Two bosons and an impurity in a one-dimensional trap

Two identical bosons A of mass 4 and an atom B of mass 3 move on a continuous line, each in a harmonic trap with ħ = ω = 1. Pairs repel by gδ(x − x′), with g(AA) = 10 and g(AB) = 2. E is the second level of even parity of the internal motion, without the centre of mass's ½.

Bounds are rounded outwards (lower ones down, upper ones up). Gaps come from the printed numbers.

In mass-scaled coordinates this is a plane oscillator, where a pair of reduced mass μ makes a δ line of strength γ = g√μ: 10√2 = 14.142 for AA and 2√(12/7) = 2.6186 for AB. Each ordering fills a wedge of angle φ, with cos²φ = 2 × (12/7)/4² = 3/14 (62.425°) for AAB and cos²φ = (12/7) × (12/7)/3² = 16/49 (55.150°) for ABA. Free levels are 1, 3, 3, 5, 5, 5, 7, 7, …, and hard cores on all three pairs give 1 + 180°/55.150° in ABA, so 3 ≤ E ≤ 4.264.

In the free states with (2, 0) and (0, 2) quanta along and across AA, √π V = 14.142 × [[1, 0], [0, 1/2]] + 2 × 2.6186 × [[139/392, 99/392], [99/392, 251/392]] ≈ [[15.999, 1.323], [1.323, 10.424]], with eigenvalues 10.126 and 16.297, so first order estimates 3 + 10.126/√π = 8.713, beyond even the hard-core value.

Weinstein weakens each line by letting it act on only n Hermite modes. With G their free resolvent, each negative eigenvalue of 1/γ + G(ε) is a level lifted above ε. Take ε = 3.41 and the mode exp(−x²/2), which leaves 2.91 for the motion across. On one line G = Γ(−1.205)/2Γ(−0.705) = −0.5483. Between lines √π G = Σⱼ C(2j, j) 4⁻ʲ cos²ʲφ/(2j + 1 − ε):
AA and AB: −1/2.41 − (3/28)/0.41 + (27/1568)/1.59 + 0.00307/3.59 + 0.000577/5.59 + …, so the whole series gives G = −0.3749
AB and the other AB: −1/2.41 − (8/49)/0.41 + (96/2401)/1.59 + 0.0109/3.59 + 0.00311/5.59 + …, so G = −0.4425.
On AA and the normalized sum of the AB modes (whose coupling to AA gains √2), 1/γ + G = [[0.0707 − 0.5483, −0.5302], [−0.5302, 0.3819 − 0.5483 − 0.4425]], with eigenvalues −1.08 and −0.0090. Of three free levels under 3.41, one can stay, so E ≥ 3.41. At 3.46, [[−0.392, −0.500], [−0.500, −0.494]] lifts one of three, too few.

Rayleigh–Ritz with polynomials in each wedge's polar coordinates gives upper bounds. Gaps are relative to the shift from 3, about 0.967.
n | trial functions | lower | upper | gap | time
1 | hard cores | 3.41 | 4.27 | 89% | 40 ms
2 | 15 | 3.967 | 4.067 | 10% | 40 ms
4 | 45 | 3.967381 | 3.967409 | 0.0029% | 50 ms
8 | 91 | 3.9673910 | 3.9673956 | 0.00048% | 70 ms
16 | 191 | 3.9673940 | 3.9673955 | 0.00016% | 0.13 s
32 | 305 | 3.96739499 | 3.96739550 | 5.3×10⁻⁵% | 0.28 s
So 3.96739499 ≤ E ≤ 3.96739550. Eight modes give 3.597 without AA (whose trial ⟨V⟩ is 0.057) and 3.883 without AB (whose trial ⟨V⟩ is 0.058).

The same methods enclose the other low levels of this symmetry.
level | free | bounds (lower at n = 8) | all cores hard
lowest | 1 | [3.15745, 3.15845] | 1 + 180°/62.425° ≈ 3.883 in AAB
third | 3 | [5.0375, 5.0414] | 3 + 180°/62.425° ≈ 5.883 in AAB
fourth | 5 | [5.944156, 5.944164] | 3 + 180°/55.150° ≈ 6.264 in ABA
fifth | 5 | [6.299602, 6.299621] | 1 + 360°/62.425° ≈ 6.767 in AAB
sixth | 5 | [6.9413, 6.9509] | 5 + 180°/62.425° ≈ 7.883 in AAB

Scaling all couplings:
g(AA), g(AB) | lower at n = 16 | upper
1, 0.2 | 3.449388 | 3.449405
5, 1 | 3.8720257 | 3.8720258
20, 4 | 4.0413199 | 4.0413228
100, 20 | 4.1908295 | 4.1908299